Moment hierarchy for the spin-1/2 anisotropic XY model in a field on the triangular lattice, η = −0.5, h = 1.2

Spins 1/2 with Pauli matrices X, Y, Z sit on the infinite triangular lattice. Its 2D cell has one site (A), and A(1,0) is A shifted by (1,0) cells. Each cell's three bonds are equivalent, with J = 1: A–A(1,0), A–A(0,1), A–A(1,−1).
H = Σ J (XᵢXⱼ + η YᵢYⱼ) − h Σ Zᵢ counts each bond once, with η = −0.5 and h = 1.2. Bound the ground-state energy per site, e.

Bounds and proved ranges are rounded outwards (lower ends down, upper ends up). Gaps and percentages come from the printed numbers.

Let x be the mean of ⟨XX⟩ over the bonds, y that of ⟨YY⟩ over the bonds and m that of ⟨Z⟩ over the sites. Then e = 3x − 1.5 y − 1.2 m. Squares give a first bound. Products are symmetrized, so that anticommuting strings cancel, and a string outside H is bounded by ±1.
Call A site 0 and A(1,0), A(−1,0), A(0,1), A(0,−1), A(1,−1), A(−1,1) sites 1 to 6, with T₁ = X₀X₁+X₀X₂+X₀X₃+X₀X₄+X₀X₅+X₀X₆, T₂ = Y₀Y₁+Y₀Y₂+Y₀Y₃+Y₀Y₄+Y₀Y₅+Y₀Y₆ and T₃ = Z₀. For V = −2.45 − 0.36 T₁ + 0.23 T₂ + T₃,
  0 ≤ V² = 6.0025 + 1.764 T₁ − 1.127 T₂ − 4.9 T₃ + 0.1296 T₁² − 0.1656 T₁T₂ − 0.72 T₁T₃ + 0.0529 T₂² + 0.46 T₂T₃ + T₃².
On average T₁ = 6x, T₂ = 6y, T₃ = m, T₁² ≤ 24 + 12x, T₁T₂ ≥ −6, T₁T₃ = 0, T₂² ≤ 24 + 12y, T₂T₃ = 0 and T₃² = 1, so 12.1392 x − 6.1272 y − 4.9 m ≥ −12.3761.
Multiplying by 0.2448 gives e ≥ −3.02967 + R, with the remainder R = 0.02833 x − 0.00007 y − 0.00048 m (rounded away from zero). Since x ≥ −1, y ≤ 1 and m ≤ 1, R ≥ −0.02888. So e ≥ −3.0586.

Any state bounds e from above. These repeat a unit along the given cell vectors, perhaps with commuting or disjoint gates on top, so that interval arithmetic can evaluate them on the infinite lattice.
optimized unit | repeated by | e ≤
one unentangled spin | (1,0) (0,1) | −1.74 + 10⁻⁶
one spin with 3 commuting gates exp(−iθSᶻSᶻ), one a bond, in local axes | (1,0) (0,1) | −1.9963
one 16-site cluster | (3,2) (2,−4) | −1.9480
one 16-site cluster joined by three 4-site gates | (3,2) (2,−4) | −2.0151

The matrix ⟨P†Q⟩ over any list of operators is positive semidefinite in every state. A ground state averaged over symmetries keeps its energy, so entries can be equated under translations and 12 point operations, and many vanish or coincide by spin symmetries and time reversal. Optimizing over the remaining entries, or moments, is a semidefinite program, whose dual certificate is verified in interval arithmetic. The list is centred on A, with 1 included, and reach is the sum of an operator's sites' distances from the centre, in bonds. For example, with A, A(1,0), A(−1,0), A(0,1) as sites 0 to 3, the matrix's real part includes
P \ Q | X₀ | X₁ | X₂ | iZ₀Y₂ | iZ₀Y₃
X₀ | 1 | x | x | y | y
X₁ | x | 1 | ⟨X₁X₂⟩ | 0 | 0
X₂ | x | ⟨X₁X₂⟩ | 1 | −⟨Z₀Z₂⟩ | 0
iZ₀Y₂ | y | 0 | −⟨Z₀Z₂⟩ | 1 | ⟨Y₂Y₃⟩
iZ₀Y₃ | y | 0 | 0 | ⟨Y₂Y₃⟩ | 1

rung | operators added (how many) | moments | e ≥ | relative gap to −2.0151 | uncertified x, y, m | seconds
1 | X, Y, Z to reach 1 (21); H's own bond strings to reach 1 (12) | 16 | −2.3196 | 15% | −0.31, 0.62, 0.39 | <0.1
2 | X, Y, Z to reach 3 (111); H's own bond strings to reach 4 (84) | 172 | −2.3042 | 14% | −0.29, 0.64, 0.41 | 0.3
3 | other Pauli strings on bonds to reach 2 (84) | 306 | −2.1089 | 4.7% | −0.22, 0.58, 0.50 | 0.6
4 | products of spins two steps apart to reach 2 (189) | 748 | −2.0914 | 3.8% | −0.20, 0.58, 0.51 | 2
5 | X, Y, Z to reach 4 (183); three-spin products to reach 2 (405) | 2168 | −2.0699 | 2.7% | −0.19, 0.58, 0.53 | 17
Three-spin products live on connected triples.

Starting from rung 4's −2.0914, each group of operators is either dropped or extended by one shell, and the extensions' gains were used to choose rung 5:
operators | e ≥ if dropped | next reach (how many) | moments | e ≥ if extended
X, Y, Z | −2.1224 | 4 (183) | 939 | −2.0872
H's own bond strings | −2.1008 | 5 (144) | 968 | −2.0905
other Pauli strings on bonds | −2.1226 | 3 (210) | 1036 | −2.0859
products of spins two steps apart | −2.1089 | 3 (405) | 1342 | −2.0858
three-spin products | absent | 2 (405) | 1476 | −2.0742
Dropping other Pauli strings on bonds costs most, 0.0312 or 41% of that rung's gap. Of the extensions that were run, that of three-spin products gains most, 0.0172 or 23% of that rung's gap.

Rung 5 raises the −3.0586 worked out above to −2.0699, with a separate certificate that isn't printed. So −2.0699 ≤ e ≤ −2.0151, which is 0.2751 to 0.3299 below the unentangled state's −1.74. Diagonalizing 16 sites with periods (4,−4) (2,2) gives an uncertified −2.0729, which the lower bound rules out for the infinite lattice. Minimizing and maximizing a mean under rung 4 and e ≤ −2.0151 bounds it too.
symmetry-averaged mean | rung 5, uncertified | best trial state | proved range
x | −0.192 | −0.154 | −0.290 to −0.110
y | 0.576 | 0.627 | 0.286 to 0.822
m | 0.525 | 0.511 | 0.250 to 0.753
XX on A–A(1,1) (2 steps) | 0.106 | not run | −0.056 to 0.387
XX on A–A(2,0) (2 steps) | −0.005 | not run | −0.197 to 0.217
XX on A–A(2,1) (3 steps) | −0.049 | not run | −0.229 to 0.096
XX on A–A(3,0) (3 steps) | 0.045 | not run | not run
XX on A–A(2,2) (4 steps) | 0.063 | not run | not run

At other values of h, rung 4 and a state with commuting gates, its repeating unit and angles chosen afresh for each row, give these bounds, beside the rung's uncertified means:
h | e ≥ | e ≤ | relative gap | x | y | m | XX on A–A(1,1)
0.45 | −1.8328 | −1.7481 | 4.8% | −0.20 | 0.77 | 0.18 | 0.13
0.7 | −1.8915 | −1.8050 | 4.8% | −0.20 | 0.73 | 0.29 | 0.13
0.95 | −1.9776 | −1.8874 | 4.8% | −0.20 | 0.66 | 0.40 | 0.13
1.45 | −2.2318 | −2.1338 | 4.6% | −0.20 | 0.49 | 0.61 | 0.12
1.7 | −2.3964 | −2.3103 | 3.7% | −0.20 | 0.40 | 0.70 | 0.11
2.2 | −2.7768 | −2.7290 | 1.8% | −0.19 | 0.29 | 0.81 | 0.08